Is the CCSD density matrix that of any state? Nitrous acid (HONO) with N–O2 at 1.4 Å, (8e, 8o)

The model geometry is planar Cs, with these bond lengths in Å: N–O1 1.34; N–O2 1.18; O1–H 0.98. Angles: O2–N–O1 114°, H–O1–N 106°. Dihedral: H–O1–N–O2 0°. From there N–O2 is set to 1.4 Å, the pieces moving rigidly. H is the Coulomb Hamiltonian of 8 electrons in the 8 natural orbitals of a ¹A′ CASSCF/cc-pVDZ solution, with 8 inner orbitals (7 a′, 1 a″) kept full. This finite model is defined by its integrals in double precision, and its lower bounds say nothing about the continuum.

Orbitals (Cs labels; main atomic weights):
1 (a′): σ(O1–H); O1 2p 65%, H 1s 24%
2 (a′): σ(N–O1); O1 2p 53%, N 2p 39%
3 (a′): σ(N–O2); O2 2p 54%, N 2p 41%
4 (a″): π(N–O2); O2 2p 62%, N 2p 36%
5 (a″): π*(N–O2); N 2p 55%, O2 2p 37%
6 (a′): σ*(N–O2); O2 2p 37%, N 2p 36%
7 (a′): σ*(N–O1); N 2p 48%, O1 2p 30%
8 (a′): σ*(O1–H); H 1s 59%, O1 2p 21%, non-valence 11%

The determinant Φ with occupations |22220000⟩ lies at −204.5802 hartree. E is H's lowest singlet eigenvalue, in millihartree (mEh) from there, and −E will be called the correlation energy. Which positivity conditions do the CCSD moments break, and does that take the CCSD energy below E?

Energy bounds are rounded outwards (lower ones down, upper ones up), and the Hartree–Fock, MP2, CCSD and CCSD(T) energies towards E. The bounds' gaps, and the percentages that follow, come from the printed numbers.

⟨H⟩ is linear in the one- and two-electron density matrices (the moments), so its minimum under conditions that every state obeys is a lower bound, here certified in interval arithmetic. The minimizing moments are called the optimum. With annihilators a, occupations n = a†a and their total N, ⟨B†B⟩ ≥ 0 for any linear combination B of monomials aa (D), a†a† (Q) or a†a (G). For aaa (T1) or a†aa (T2), the three-electron terms cancel in ⟨B†B + BB†⟩ ≥ 0. The moments are spin-invariant, and obey the sum rules ⟨X(N − 8)⟩ = ⟨XS_z⟩ = 0 for X = 1 or a†a.

Full CI (924 ¹A′ functions) gives a state Ψ with the leading weights |22220000⟩ 0.878, |22202000⟩ 0.054, |22111100⟩ 0.023, |22020200⟩ 0.011, |20220020⟩ 0.0078, |02220002⟩ 0.0062. Ψ proves E ≤ −193.943 and is numerically exact, so a lower bound's gap to that is its own slack. MP2, CCSD (iterated from the CISD amplitudes) and CCSD(T) are floating-point values for the same H, on the restricted Hartree–Fock solution that Φ relaxes to. Its HOMO–LUMO gap is 0.62 hartree. In mEh from Φ, it lies at −3.375, MP2 at −162.386, CCSD at −189.733 and CCSD(T) at −192.178.

The CCSD moments are symmetrized matrix elements between its left (Λ) and right states. They obey the sum rules and give its energy, but since the two states differ, squares need not be positive. Like the optima, they are uncertified. In this selection, n with no arrow counts both spins, and S is an orbital's spin.
rounded mean of | Ψ | CCSD | DQG+T1+T2 | DQG
n₁ | 1.978 | 1.978 | 1.978 | 1.975
n₂ | 1.969 | 1.969 | 1.968 | 1.964
n₃ | 1.943 | 1.947 | 1.940 | 1.935
n₄ | 1.855 | 1.869 | 1.856 | 1.840
n₅ | 0.145 | 0.131 | 0.144 | 0.161
n₆ | 0.059 | 0.055 | 0.062 | 0.065
n₇ | 0.029 | 0.029 | 0.030 | 0.035
n₈ | 0.023 | 0.022 | 0.023 | 0.025
a†₅↑a†₅↓a₄↓a₄↑ | −0.230 | −0.221 | −0.229 | −0.242
a†₆↑a†₆↓a₃↓a₃↑ | −0.113 | −0.110 | −0.116 | −0.125
a†₇↑a†₇↓a₂↓a₂↑ | −0.093 | −0.093 | −0.093 | −0.099
S₃·S₆ | −0.015 | −0.014 | −0.014 | −0.017
S₄·S₅ | −0.015 | −0.014 | −0.015 | −0.012

An eigenvalue is the least value of a condition's mean square over B with coefficients of norm 1. For the CCSD moments:
condition | eigenvalue | its operator B
D | −0.00048 | 0.72 a₅↓a₅↑ − 0.65 a₆↓a₆↑ + 0.16 a₄↓a₄↑ + 0.11 a₇↓a₆↑ − 0.11 a₇↑a₆↓ + …
Q | −0.00048 | 0.71 a†₃↑a†₃↓ − 0.67 a†₄↑a†₄↓ − 0.15 a†₅↑a†₅↓ + …
G | −0.00043 | 0.78 a†₃↑a₆↓ + 0.57 a†₄↑a₅↓ − 0.14 a†₃↑a₇↓ − 0.12 a†₂↑a₇↓ − 0.10 a†₅↑a₄↓ + …
T1 | −0.00002 | 0.57 a₅↓a₅↑a₃↑ + 0.45 a₆↑a₅↓a₄↑ + 0.31 a₇↓a₇↑a₂↑ − 0.28 a₇↑a₆↓a₂↑ − 0.24 a₆↑a₅↑a₄↓ + …
T2 | −0.0013 | 0.46 n₅↑a₄↑ + 0.44 n₅↓a₄↑ − 0.32 a†₆↑a₅↑a₃↑ − 0.30 a†₄↓a₅↓a₅↑ − 0.27 n₄↓a₄↑ + …

CCSD violates D, for example on orbitals 4 [π(N–O2)], 5 [π*(N–O2)] and 6 [σ*(N–O2)]. Take B₁ = a₄↓a₄↑, B₂ = a₅↓a₅↑ and B₃ = a₆↓a₆↑.
rounded mean of | Ψ | CCSD
B₁†B₁ = n₄↑n₄↓ | 0.91475 | 0.92175
B₂†B₂ = n₅↑n₅↓ | 0.05970 | 0.05290
B₃†B₃ = n₆↑n₆↓ | 0.01507 | 0.01333
B₁†B₂ = a†₄↑a†₄↓a₅↓a₅↑ | −0.23001 | −0.22090
B₁†B₃ = a†₄↑a†₄↓a₆↓a₆↑ | −0.02042 | −0.02056
B₂†B₃ = a†₅↑a†₅↓a₆↓a₆↑ | 0.00688 | 0.00709
For B = 3B₁ + 13B₂ − 2B₃, the last column gives ⟨B†B⟩ = 9×0.92175 + 169×0.05290 + 4×0.01333 − 78×0.22090 + 12×0.02056 − 52×0.00709 = −0.06299, against 0.32883 in Ψ.

CCSD violates Q, for example on orbitals 3 [σ(N–O2)], 4 [π(N–O2)] and 5 [π*(N–O2)]. Take B₁ = a†₅↑a†₅↓, B₂ = a†₄↑a†₄↓ and B₃ = a†₃↑a†₃↓.
rounded mean of | Ψ | CCSD
B₁†B₁ = (1−n₅↑)(1−n₅↓) = 1 − n₅↑ − n₅↓ + n₅↑n₅↓ | 0.91482 | 0.92183
B₂†B₂ = (1−n₄↑)(1−n₄↓) = 1 − n₄↑ − n₄↓ + n₄↑n₄↓ | 0.05977 | 0.05297
B₃†B₃ = (1−n₃↑)(1−n₃↓) = 1 − n₃↑ − n₃↓ + n₃↑n₃↓ | 0.01519 | 0.01345
B₁†B₂ = a₅↓a₅↑a†₄↑a†₄↓ = a†₄↑a†₄↓a₅↓a₅↑ | −0.23001 | −0.22090
B₁†B₃ = a₅↓a₅↑a†₃↑a†₃↓ = a†₃↑a†₃↓a₅↓a₅↑ | −0.01834 | −0.01837
B₂†B₃ = a₄↓a₄↑a†₃↑a†₃↓ = a†₃↑a†₃↓a₄↓a₄↑ | 0.00653 | 0.00678
For B = 3B₁ + 13B₂ − 2B₃, the last column gives ⟨B†B⟩ = 9×0.92183 + 169×0.05297 + 4×0.01345 − 78×0.22090 + 12×0.01837 − 52×0.00678 = −0.06012, against 0.33501 in Ψ.

CCSD violates G, for example on orbitals 3 [σ(N–O2)], 4 [π(N–O2)], 5 [π*(N–O2)] and 6 [σ*(N–O2)]. Take B₁ = a†₅↑a₃↓, B₂ = a†₆↑a₄↓ and B₃ = a†₄↑a₆↓.
rounded mean of | Ψ | CCSD
B₁†B₁ = n₃↓(1−n₅↑) = n₃↓ − n₃↓n₅↑ | 0.91048 | 0.91625
B₂†B₂ = n₄↓(1−n₆↑) = n₄↓ − n₄↓n₆↑ | 0.90945 | 0.91521
B₃†B₃ = (1−n₄↑)n₆↓ = n₆↓ − n₄↑n₆↓ | 0.01152 | 0.00810
B₁†B₂ = a†₃↓a₅↑a†₆↑a₄↓ = −a†₃↓a†₆↑a₅↑a₄↓ | −0.00342 | −0.00355
B₁†B₃ = a†₃↓a₅↑a†₄↑a₆↓ = a†₃↓a†₄↑a₆↓a₅↑ | −0.08803 | −0.08493
B₂†B₃ = a†₄↓a₆↑a†₄↑a₆↓ = −a†₄↑a†₄↓a₆↓a₆↑ | 0.02042 | 0.02056
For B = 3B₁ − B₂ + 32B₃, the last column gives ⟨B†B⟩ = 9×0.91625 + 0.91521 + 1024×0.00810 + 6×0.00355 − 192×0.08493 − 64×0.02056 = −0.14524, against 2.71213 in Ψ.

The lower bounds L are:
conditions | L | gap over −E | seconds
DQ | −1317.325 | 579% | 0.5
DQG | −207.174 | 6.8% | 0.7
DQG+T1 | −199.266 | 2.7% | 1.7
DQG+T1+T2 | −195.201 | 0.65% | 8.9
Each comes with an identity ⟨H⟩ − L = a sum of squares, which holds for any moments that obey the sum rules. Split by condition, the certificates found give, in mEh:
certificate | moments | D | Q | G | T1 | T2 | rounding | ⟨H⟩ − L
DQ | Ψ | 611.492 | 511.890 | – | – | – | 0.000 | 1123.382
DQ | CCSD | 610.693 | 516.899 | – | – | – | 0.000 | 1127.592
DQG | Ψ | 1.042 | 0.984 | 11.204 | – | – | 0.001 | 13.231
DQG | CCSD | 0.977 | 0.941 | 15.523 | – | – | 0.000 | 17.441
DQG+T1 | Ψ | 0.150 | 0.430 | 3.450 | 1.293 | – | 0.000 | 5.323
DQG+T1 | CCSD | 0.042 | 0.150 | 8.084 | 1.257 | – | 0.000 | 9.533
DQG+T1+T2 | Ψ | 0.003 | 0.003 | 0.738 | 0.009 | 0.505 | 0.000 | 1.258
DQG+T1+T2 | CCSD | 0.003 | 0.001 | 2.858 | 0.009 | 2.595 | 0.002 | 5.468

CCSD is at least 4.210 mEh above E (about 2.2% of −E), although no state has its moments. CCSD(T) is at least 1.765 mEh above E (about 0.91% of −E). MP2 is at least 31.557 mEh above E (about 16% of −E).